The binding threshold of a Mie (5, 3) potential in two dimensions

(a) A particle in two dimensions has H = −∇² + V with V = gP and P = 1/r⁵ − 1/r³ (ħ²/2m = 1). Enclose the coupling g* > 0 above which it has a negative level with angular momentum ℓ = 1.
(b) As in (a), with ℓ = 2.
(c) As in (a), with ℓ = 3.

Bounds are rounded outwards (lower ones down, upper ones up). Gaps and percentages come from the rounded numbers as printed.

(a) Writing ψ = re^(iθ)f(r) makes f a radial function in 4 dimensions, with ∇²f = f″ + 3f′/r and weight r³. For real W(r), integrating ‖f′ + Wf‖² by parts gives H = A†A + U, with A = d/dr + W and U = V + div W − W², where div W = W′ + 3W/r (it is enough to treat f that vanish near r = 0). As A†A ≥ 0, H ≥ inf U, and a number lies under U if the difference can be written with no negative term. If U ≥ 0 at some g, nothing binds there or at any smaller g.

At g = 11/2, W = 2/r − 5/(2r²) has
  div W = 4/r² − 5/(2r³) and W² = 4/r² − 10/r³ + 25/(4r⁴)
  r⁵U = 2r² − 25r/4 + 11/2 = 2(r − 25/16)² + 79/128 ≥ 0
so g* ≥ 11/2.

Take f = φ = r² e^(−r). Averaging over the normalized φ², ⟨rⁿ⁺¹⟩/⟨rⁿ⟩ = (n + 8)/2, so ⟨1/r⁵⟩ = 4/315, ⟨1/r³⟩ = 4/105, ⟨1/r²⟩ = 2/21 and ⟨1/r⟩ = 2/7. Then
  kinetic = ⟨1 − 4/r + 4/r²⟩ = 1 − 8/7 + 8/21 = 5/21
  potential/g = ⟨−1/r³ + 1/r⁵⟩ = −4/105 + 4/315 = −8/315
so it binds once g > (5/21)/(8/315) = 75/8, and g* ≤ 75/8 < 9.38.

So 5.50 ≤ g* ≤ 9.38, a gap of 58% of g* itself. Numerically (uncertified) g* ≈ 6.669. On the same scale the lower bound misses it by 18%, and the upper by 41%.

(b) Writing ψ = r²e^(2iθ)f(r) makes f a radial function in 6 dimensions, with ∇²f = f″ + 5f′/r and weight r⁵. For real W(r), integrating ‖f′ + Wf‖² by parts gives H = A†A + U, with A = d/dr + W and U = V + div W − W², where div W = W′ + 5W/r (it is enough to treat f that vanish near r = 0).

At g = 9, W = 2/r has
  div W = 8/r² and W² = 4/r²
  r⁵U = 4r³ − 9r² + 9 = (r − 3/2)²(4r + 3) + 9/4 ≥ 0
so g* ≥ 9.

At g = 16, W = 4/r − 4/r² has
  div W = 16/r² − 12/r³ and W² = 16/r² − 32/r³ + 16/r⁴
  r⁵U = 4r² − 16r + 16 = 4(r − 2)² ≥ 0
so g* ≥ 16.

Take f = (1 + r)φ with φ = r² e^(−2r). Averaging over the normalized φ², ⟨rⁿ⁺¹⟩/⟨rⁿ⟩ = (n + 10)/4, so ⟨1/r⁵⟩ = 64/945, ⟨1/r⁴⟩ = 16/189, ⟨1/r²⟩ = 2/9, ⟨1/r⟩ = 4/9, ⟨r⟩ = 5/2 and ⟨r²⟩ = 55/8. Then
  kinetic = ⟨4r² − 4r − 7 + 4/r + 4/r²⟩ = 55/2 − 10 − 7 + 16/9 + 8/9 = 79/6
  potential/g = ⟨−1/r − 2/r² + 2/r⁴ + 1/r⁵⟩ = −4/9 − 4/9 + 32/189 + 64/945 = −88/135
so it binds once g > (79/6)/(88/135) = 3555/176, and g* ≤ 3555/176 < 20.2.

So 16.0 ≤ g* ≤ 20.2, a gap of 24% of g* itself. Numerically (uncertified) g* ≈ 17.64. On the same scale the lower bounds 9.0 and 16.0 miss it by 49% and 9.3%, and the upper by 15%.

(c) Writing ψ = r³e^(3iθ)f(r) makes f a radial function in 8 dimensions, with ∇²f = f″ + 7f′/r and weight r⁷. For real W(r), integrating ‖f′ + Wf‖² by parts gives H = A†A + U, with A = d/dr + W and U = V + div W − W², where div W = W′ + 7W/r (it is enough to treat f that vanish near r = 0).

At g = 23, W = 3/r has
  div W = 18/r² and W² = 9/r²
  r⁵U = 9r³ − 23r² + 23 = 9r(r − 5/3)² + 7(r − 25/14)² + 19/28 ≥ 0
so g* ≥ 23.

At g = 31, W = 6/r − 6/r² has
  div W = 36/r² − 30/r³ and W² = 36/r² − 72/r³ + 36/r⁴
  r⁵U = 11r² − 36r + 31 = 11(r − 18/11)² + 17/11 ≥ 0
so g* ≥ 31.

Take f = φ = r² e^(−2r). Averaging over the normalized φ², ⟨rⁿ⁺¹⟩/⟨rⁿ⟩ = (n + 12)/4, so ⟨1/r⁵⟩ = 64/3465, ⟨1/r³⟩ = 32/495, ⟨1/r²⟩ = 8/55 and ⟨1/r⟩ = 4/11. Then
  kinetic = ⟨4 − 8/r + 4/r²⟩ = 4 − 32/11 + 32/55 = 92/55
  potential/g = ⟨−1/r³ + 1/r⁵⟩ = −32/495 + 64/3465 = −32/693
so it binds once g > (92/55)/(32/693) = 1449/40, and g* ≤ 1449/40 < 36.3.

So 31.0 ≤ g* ≤ 36.3, a gap of 16% of g* itself. Numerically (uncertified) g* ≈ 33.82. On the same scale the lower bounds 23.0 and 31.0 miss it by 32% and 8.3%, and the upper by 7.3%.